Bosons with three-body repulsion on the body-centred tetragonal lattice at fixed chemical potential: moment bootstrap

Each site of the infinite body-centred tetragonal lattice (square layers, each site above the centre of a square) holds any number of bosons, n = b†b. A site has 4 in-plane bonds and 8 interlayer bonds.
H = −Σ_in-plane (b_i†b_j + h.c.) − ¼ Σ_interlayer (b_i†b_j + h.c.) + 6 Σ n_i(n_i − 1) + 2 Σ n_i(n_i − 1)(n_i − 2) − 11 Σ n_i.
Bound e, the lowest energy per site over all particle numbers.

Bounds and proved ranges are rounded outwards (lower ends down, upper ends up). Gaps come from the rounded bounds.

For a first lower bound, dropping (b_i − b_j)†(b_i − b_j) ≥ 0 from every bond leaves 6n(n − 1) + 2n(n − 1)(n − 2) − 17n on each site. For n = 0, 1, 2, … this convex function starts 0, −17, −22, −3, 52, so e ≥ −22.

Trial states give the upper bounds −15.38 from a mean-field product with ⟨n⟩ = 1.53 and |⟨b⟩| = 1.04; −15.43 from a product of clusters of 4 sites.

The bootstrap works with the moments of a large periodic lattice's ground state, which stays a ground state when averaged over the space group, complex conjugation and the global phase. Let 1 be a neighbour of site 0 across an in-plane bond and 2 be a neighbour across an interlayer bond, and average over the choices. Then
e = −11⟨n⟩ + 6⟨b†²b²⟩ + 2⟨b†³b³⟩ − 4⟨b₀†b₁⟩ − 2⟨b₀†b₂⟩.
Minimizing this under constraints that the ground state obeys gives a lower bound. For any operators O, the matrix ⟨O†O′⟩ is positive (positivity), and ⟨[H, O]⟩ = 0 (stationarity). As no O can lower the energy, the matrix G(O, O′) = ½⟨O†[H, O′] + O′†[H, O]⟩ is positive too (stability). For example,
G(b, b) = 11⟨n⟩ − 12⟨b†²b²⟩ − 6⟨b†³b³⟩ + 4⟨b₀†b₁⟩ + 2⟨b₀†b₂⟩
G(b†, b†) = −11 + 13⟨n⟩ + 30⟨b†²b²⟩ + 6⟨b†³b³⟩ − 4⟨b₀†b₁⟩ − 2⟨b₀†b₂⟩
G(n, n) = 4⟨b₀†b₁⟩ + 2⟨b₀†b₂⟩
G(b², b²) = 10⟨b†²b²⟩ − 36⟨b†³b³⟩ − 12⟨b†⁴b⁴⟩ + 8⟨b₀†²b₀b₁⟩ + 4⟨b₀†²b₀b₂⟩
G(b†b², b†b²) = −⟨b†²b²⟩ − 49⟨b†³b³⟩ − 42⟨b†⁴b⁴⟩ − 6⟨b†⁵b⁵⟩ + 8⟨b₀†²b₀b₁⟩ + 4⟨b₀†²b₀b₂⟩ + 4⟨b₀†³b₀²b₁⟩ + 2⟨b₀†³b₀²b₂⟩
G(b†², b†²) = −20 + 176⟨n⟩ + 350⟨b†²b²⟩ + 132⟨b†³b³⟩ + 12⟨b†⁴b⁴⟩ − 16⟨b₀†b₁⟩ − 8⟨b₀†b₂⟩ − 8⟨b₀†²b₀b₁⟩ − 4⟨b₀†²b₀b₂⟩
G(b, b†b²) = −⟨b†²b²⟩ − 24⟨b†³b³⟩ − 6⟨b†⁴b⁴⟩ + 4⟨b₀†²b₀b₁⟩ + 2⟨b₀†²b₀b₂⟩

The first rung is positivity for the operators 1, b₀², b₀³, and b, b† and n on site 0 and its 12 neighbours. Later rungs add stationarity and stability, which grow with the moments in use, and these groups of operators with their adjoints (not counting any that the first rung has):
hops (24 operators): b_i†b_j, n_j on bonds at site 0
cubics (122 operators): b_i, n_i b_i, n_i b_j, b_i†b_j² on the hops' bonds
pairs (49 operators): b_i², b_i b_j there
quartics (73 operators): b_i†²b_i², b_i†²b_i b_j, n_i n_j there
integers: ⟨O†(n₀ − m)(n₀ − m − 1)O′⟩ is positive, for m = 0…3 and O of degree 2 or less
Each dual certificate is checked in interval arithmetic. Its residual is controlled by a priori bounds ⟨b†ᵏbᵏ⟩ ≤ 2.5, 3.5, 3.7, 3.2, … for k = 1, 2, …, which follow from G(bᵏ, bᵏ) ≥ 0.

Each row keeps the earlier constraints. Where there was a choice, the first column shows the gap that each candidate would leave, and the best was taken. Gaps to −15.43 are relative to the size of the best trial state's hopping energy, which is 6.51.
gap if added | added | moments | largest matrix | e ≥ | gap | seconds (other candidates excluded)
– | first rung | 19 | 14 | −22.05 | 102% | 0.04
– | stationarity and stability | 44 | 14 | −22.05 | 102% | 0.06
hops 34%, cubics 15%, pairs 102%, quartics 84%, integers 102%* | cubics | 208 | 74 | −16.41 | 15% | 0.4
hops 10%, pairs 15%, quartics 12%, integers 15% | hops | 449 | 74 | −16.11 | 10% | 1
pairs 10%, quartics 9.8%, integers 8.8% | integers | 474 | 74 | −16.00 | 8.8% | 4
pairs 8.8%, quartics 8.0% | quartics | 948 | 111 | −15.95 | 8.0% | 7
– | pairs | 1089 | 111 | −15.94 | 7.8% | 9
The last rung has 34 stationarity equations. Its gap is 10% without hops, 9.7% without integers, 9.4% without cubics, 8.8% without quartics, 8.8% without stability, 8.0% without pairs and still 7.8% without stationarity. An asterisk means that the solver stalled short of the optimum, and the entry is the best that was certified with those constraints or some of them.

Some optimal moments of the first and last rungs follow. They are uncertified, and quantities at an optimum use their unrounded values. Extremizing a moment on the last rung, with the energy held below the best trial state's, proves a range for it. A dash marks a first-rung moment that isn't in e, or a range that wasn't calculated.
moment | first rung | last rung | proved range
⟨n⟩ | 1.92 | 1.56 | 1.31 to 1.73
⟨b†²b²⟩ | 1.76 | 1.25 | 0.78 to 1.62
⟨b₀†b₁⟩ | 1.92 | 1.15 | 0.92 to 1.31
⟨b₀†b₂⟩ | 1.917 | 1.076 | –
⟨n₀n₁⟩ | – | 2.373 | –
⟨b†³b³⟩ | 0.000 | 0.237 | –
The density is strictly between 1 and 2, which excludes a Mott insulator of integer filling. In all, −15.94 ≤ e ≤ −15.43. Fitted to the last rung's moments, the operator A ≈ b₀ + 1.05n₀b₀ − 0.54 Σ_in-plane b_j − 0.16 Σ_interlayer b_j + 0.17n₀ Σ_in-plane b_j + 0.051n₀ Σ_interlayer b_j − 0.05 Σ_in-plane n_j b_j − 0.019 Σ_interlayer n_j b_j has ⟨A†A⟩ = 0.0025 before rounding, against 1.6 for its first term alone, so its square is a nearly tight constraint.